Density-matrix bounds for triplet oxyallyl (C₃H₄O) as the C1–C2 bond stretches, (6e, 6o)

The model geometry, chosen for the triplet, is planar C2v, with these bond lengths in Å: C1–C2, C2–C3 1.44; C2–O 1.26; C1–H1, C3–H4 1.09; C1–H2, C3–H3 1.09. Angles: C3–C2–C1 121°, H1–C1–C2 118°, H2–C1–C2 122°. Dihedral: C3–C2–C1–H1 180°. From there C1–C2 is set to r = 1.2, 1.44, 1.7, 2.1, 2.4, 2.9 and 3.6 Å, the pieces moving rigidly. At each point H is the Coulomb Hamiltonian of 6 electrons in the 6 natural orbitals of a ³A′ CASSCF/6-31G solution, with 12 inner orbitals (12 a′) kept full. This finite model is defined by its integrals in double precision, and its lower bounds say nothing about the continuum.

Orbitals at 1.44 Å (Cs labels; main atomic weights):
1 (a′): σ(C1–C2); C1 2p 38%, C2 2p 34%
2 (a″): π(C–C, C–O); C2 2p 46%, O 2p 33%
3 (a″): nonbonding π; C3 2p 46%, O 2p 44%
4 (a″): nonbonding π; C1 2p 63%, C3 2p 30%
5 (a″): π*(C–C, C–O); C2 2p 52%, O 2p 18%
6 (a′): σ*(C1–C2); C1 2p 28%, C2 2p 26%, C2 2s 22%

E(r) is H's lowest triplet eigenvalue, in millihartree (mEh) from −190.617 hartree. The correlation energy will mean its depth below Φ, the high-spin determinant of these orbitals with most weight in that state. How do the lower bounds hold up along this path, and what do they prove about its shape?

Energy bounds are rounded outwards (lower ones down, upper ones up). The gaps and percentages that follow come from the printed numbers.

⟨H⟩ is linear in the one- and two-electron density matrices (the moments), so its minimum under conditions that every state obeys is a lower bound, here certified in interval arithmetic. The minimizing moments are called the optimum. With annihilators a, occupations n = a†a and their total N, ⟨B†B⟩ ≥ 0 for any linear combination B of monomials aa (D), a†a† (Q) or a†a (G). For aaa (T1) or a†aa (T2), the three-electron terms cancel in ⟨B†B + BB†⟩ ≥ 0. With S_z = S = 1, the sum rules are ⟨X(N↑ − 4)⟩ = ⟨X(N↓ − 2)⟩ = ⟨XS₊⟩ = 0 for X = 1 or a†a.

Full CI gives the trial state Ψ (³A′), which is numerically exact, so the gaps below are the lower bounds' own slack.
r | natural occupations | weight of Φ | correlation energy | E ≤
1.2 Å | 1.99 1.93 1.00 1.00 0.07 0.01 | 0.94 | 58.9 | −13.179
1.44 Å | 1.98 1.91 1.00 1.00 0.09 0.02 | 0.91 | 76.5 | −76.424
1.7 Å | 1.96 1.89 1.00 1.00 0.10 0.04 | 0.90 | 83.6 | −51.293
2.1 Å | 1.89 1.88 1.00 1.00 0.12 0.11 | 0.86 | 99.3 | 13.750
2.4 Å | 1.89 1.75 1.00 1.00 0.25 0.11 | 0.78 | 120 | 50.590
2.9 Å | 1.89 1.43 1.00 1.00 0.57 0.11 | 0.59 | 173 | 79.926
3.6 Å | 1.89 1.14 1.00 1.00 0.86 0.10 | 0.41 | 241 | 88.399
At 2.9 Å and 3.6 Å, Φ is a poor reference. It may lie well above the Hartree–Fock determinant, which would make the relative gaps there look smaller.

Lower bounds, with each gap as a share of the correlation energy:
r | DQ | DQG | DQG+T1 | DQG+T1+T2
1.2 Å | −75.4 (106%) | −14.744 (2.7%) | −13.354 (0.30%) | −13.200 (0.036%)
1.44 Å | −159.0 (108%) | −78.99 (3.4%) | −76.710 (0.37%) | −76.479 (0.072%)
1.7 Å | −167.9 (139%) | −54.83 (4.2%) | −51.703 (0.49%) | −51.365 (0.086%)
2.1 Å | −209 (224%) | 9.33 (4.5%) | 13.045 (0.71%) | 13.657 (0.094%)
2.4 Å | −259 (258%) | 45.92 (3.9%) | 49.564 (0.86%) | 50.503 (0.073%)
2.9 Å | −328 (236%) | 75.14 (2.8%) | 78.355 (0.91%) | 79.833 (0.054%)
3.6 Å | −393 (200%) | 82.24 (2.6%) | 86.580 (0.75%) | 88.279 (0.050%)
mean seconds | 0.1 | 0.2 | 0.4 | 2.5

Next is the DQG optimum, uncertified. An eigenvalue is the least value of a condition's mean square over B with coefficients of norm 1 (– if above −10⁻⁵). At 3.6 Å another triplet is so close that the optimum may resemble a mixture of states.
r | DQG gap | largest difference from Ψ's occupations | T1 eigenvalue | T2 eigenvalue | gap closed by T1
1.2 Å | 1.565 | 0.0024 | −0.0013 | −0.0021 | 89%
1.44 Å | 2.566 | 0.0031 | −0.0028 | −0.0044 | 89%
1.7 Å | 3.537 | 0.0051 | −0.0046 | −0.0072 | 88%
2.1 Å | 4.42 | 0.0085 | −0.011 | −0.017 | 84%
2.4 Å | 4.67 | 0.0080 | −0.019 | −0.029 | 78%
2.9 Å | 4.786 | 0.012 | −0.022 | −0.029 | 67%
3.6 Å | 6.159 | 0.036 | −0.031 | −0.041 | 70%

At 1.44 Å, Ψ has the leading weights |221100⟩ 0.913, |211110⟩ 0.056, |201120⟩ 0.013 (digits are occupations of that point's natural orbitals, in order). The DQG optimum violates T2, for example on orbitals 1 [σ(C1–C2)], 4 [nonbonding π] and 6 [σ*(C1–C2)]. Take B₁ = a†₄↑a₁↓a₁↑ and B₂ = a†₄↓a₆↓a₁↓ (braces are anticommutators).
rounded mean of | Ψ | DQG
{B₁†, B₁} = n₁↑n₁↓(1−n₄↑) + (1−n₁↑)(1−n₁↓)n₄↑ = n₄↑ + n₁↑n₁↓ − n₁↑n₄↑ − n₁↓n₄↑ | 0.0157 | 0.0146
{B₂†, B₂} = n₁↓(1−n₄↓)n₆↓ + (1−n₁↓)n₄↓(1−n₆↓) | 0.0012 | 0.0010
{B₁†, B₂} = −[n₁↓ + (1−n₁↓)]a†₁↑a†₄↓a₆↓a₄↑ = −a†₁↑a†₄↓a₆↓a₄↑ | 0.0037 | 0.0054
In the last column the cross term's size exceeds the Cauchy–Schwarz limit √(0.0146×0.0010) = 0.0038. For B = B₁ − 2B₂, ⟨B†B + BB†⟩ = 0.0146 + 4×0.0010 − 4×0.0054 = −0.0030, against 0.0057 in Ψ. Alone, this 2×2 block gives E ≥ −78.95, closing 1.6% of the gap.

That optimum also violates T1, for example on orbitals 1 [σ(C1–C2)], 4 [nonbonding π] and 6 [σ*(C1–C2)]. Take B₁ = a₆↓a₆↑a₄↑ and B₂ = a₆↑a₄↓a₁↑.
rounded mean of | Ψ | DQG
{B₁†, B₁} = n₄↑n₆↑n₆↓ + (1−n₄↑)(1−n₆↑)(1−n₆↓) = 1 − n₄↑ − n₆↑ − n₆↓ + n₄↑n₆↑ + n₄↑n₆↓ + n₆↑n₆↓ | 0.0156 | 0.0151
{B₂†, B₂} = n₁↑n₄↓n₆↑ + (1−n₁↑)(1−n₄↓)(1−n₆↑) | 0.0011 | 0.0010
{B₁†, B₂} = −[n₆↑ + (1−n₆↑)]a†₄↑a†₆↓a₄↓a₁↑ = −a†₄↑a†₆↓a₄↓a₁↑ | 0.0037 | 0.0054
In the last column the cross term's size exceeds the Cauchy–Schwarz limit √(0.0151×0.0010) = 0.0039. For B = B₁ − 2B₂, ⟨B†B + BB†⟩ = 0.0151 + 4×0.0010 − 4×0.0054 = −0.0025, against 0.0052 in Ψ. Alone, this 2×2 block gives E ≥ −78.96, closing 1.2% of the gap.

At 3.6 Å, where the DQG gap is largest in mEh, Ψ has the leading weights |221100⟩ 0.408, |201120⟩ 0.276, |211110⟩ 0.220. The DQG optimum violates T1, for example on orbitals 1 [π(C2–O)], 3 [nonbonding π] and 6 [π*(C2–C3, C2–O)]. Take B₁ = a₆↓a₃↑a₁↓ and B₂ = a₆↑a₃↓a₁↓.
rounded mean of | Ψ | DQG
{B₁†, B₁} = n₁↓n₃↑n₆↓ + (1−n₁↓)(1−n₃↑)(1−n₆↓) = 1 − n₁↓ − n₃↑ − n₆↓ + n₁↓n₃↑ + n₁↓n₆↓ + n₃↑n₆↓ | 0.021 | 0.009
{B₂†, B₂} = n₁↓n₃↓n₆↑ + (1−n₁↓)(1−n₃↓)(1−n₆↑) | 0.008 | 0.002
{B₁†, B₂} = [n₁↓ + (1−n₁↓)]a†₃↑a†₆↓a₆↑a₃↓ = a†₃↑a†₆↓a₆↑a₃↓ | −0.011 | −0.025
In the last column the cross term's size exceeds the Cauchy–Schwarz limit √(0.009×0.002) = 0.004. For B = B₁ + B₂, ⟨B†B + BB†⟩ = 0.009 + 0.002 − 2×0.025 = −0.039, against 0.007 in Ψ. Alone, this 2×2 block gives E ≥ 82.80, closing 9.1% of the gap.

That optimum also violates T2, for example on orbitals 1 [π(C2–O)], 3 [nonbonding π] and 6 [π*(C2–C3, C2–O)]. Take B₁ = a†₃↓a₆↓a₁↓ and B₂ = a†₃↑a₆↑a₁↓.
rounded mean of | Ψ | DQG
{B₁†, B₁} = n₁↓(1−n₃↓)n₆↓ + (1−n₁↓)n₃↓(1−n₆↓) = n₃↓ − n₁↓n₃↓ + n₁↓n₆↓ − n₃↓n₆↓ | 0.027 | 0.017
{B₂†, B₂} = n₁↓(1−n₃↑)n₆↑ + (1−n₁↓)n₃↑(1−n₆↑) | 0.009 | 0.006
{B₁†, B₂} = −[n₁↓ + (1−n₁↓)]a†₃↑a†₆↓a₆↑a₃↓ = −a†₃↑a†₆↓a₆↑a₃↓ | 0.011 | 0.025
In the last column the cross term's size exceeds the Cauchy–Schwarz limit √(0.017×0.006) = 0.010. For B = B₁ − B₂, ⟨B†B + BB†⟩ = 0.017 + 0.006 − 2×0.025 = −0.027, against 0.014 in Ψ. Alone, this 2×2 block gives E ≥ 82.61, closing 6.0% of the gap.

One point's lower bound and another's upper bound enclose E(3.6 Å) − E(1.44 Å), which the trial energies put at 164.823.
conditions | at least | at most | width over that
DQG | 82.24 − (−76.424) = 158.664 | 88.399 − (−78.99) = 167.389 | 5.3%
DQG+T1 | 86.580 − (−76.424) = 163.004 | 88.399 − (−76.710) = 165.109 | 1.3%
DQG+T1+T2 | 88.279 − (−76.424) = 164.703 | 88.399 − (−76.479) = 164.878 | 0.11%
DQG proves that 1.44 Å is the lowest of these points in this orbital space, whereas DQ cannot rule out 1.7 Å, 2.1 Å, 2.4 Å, 2.9 Å or 3.6 Å.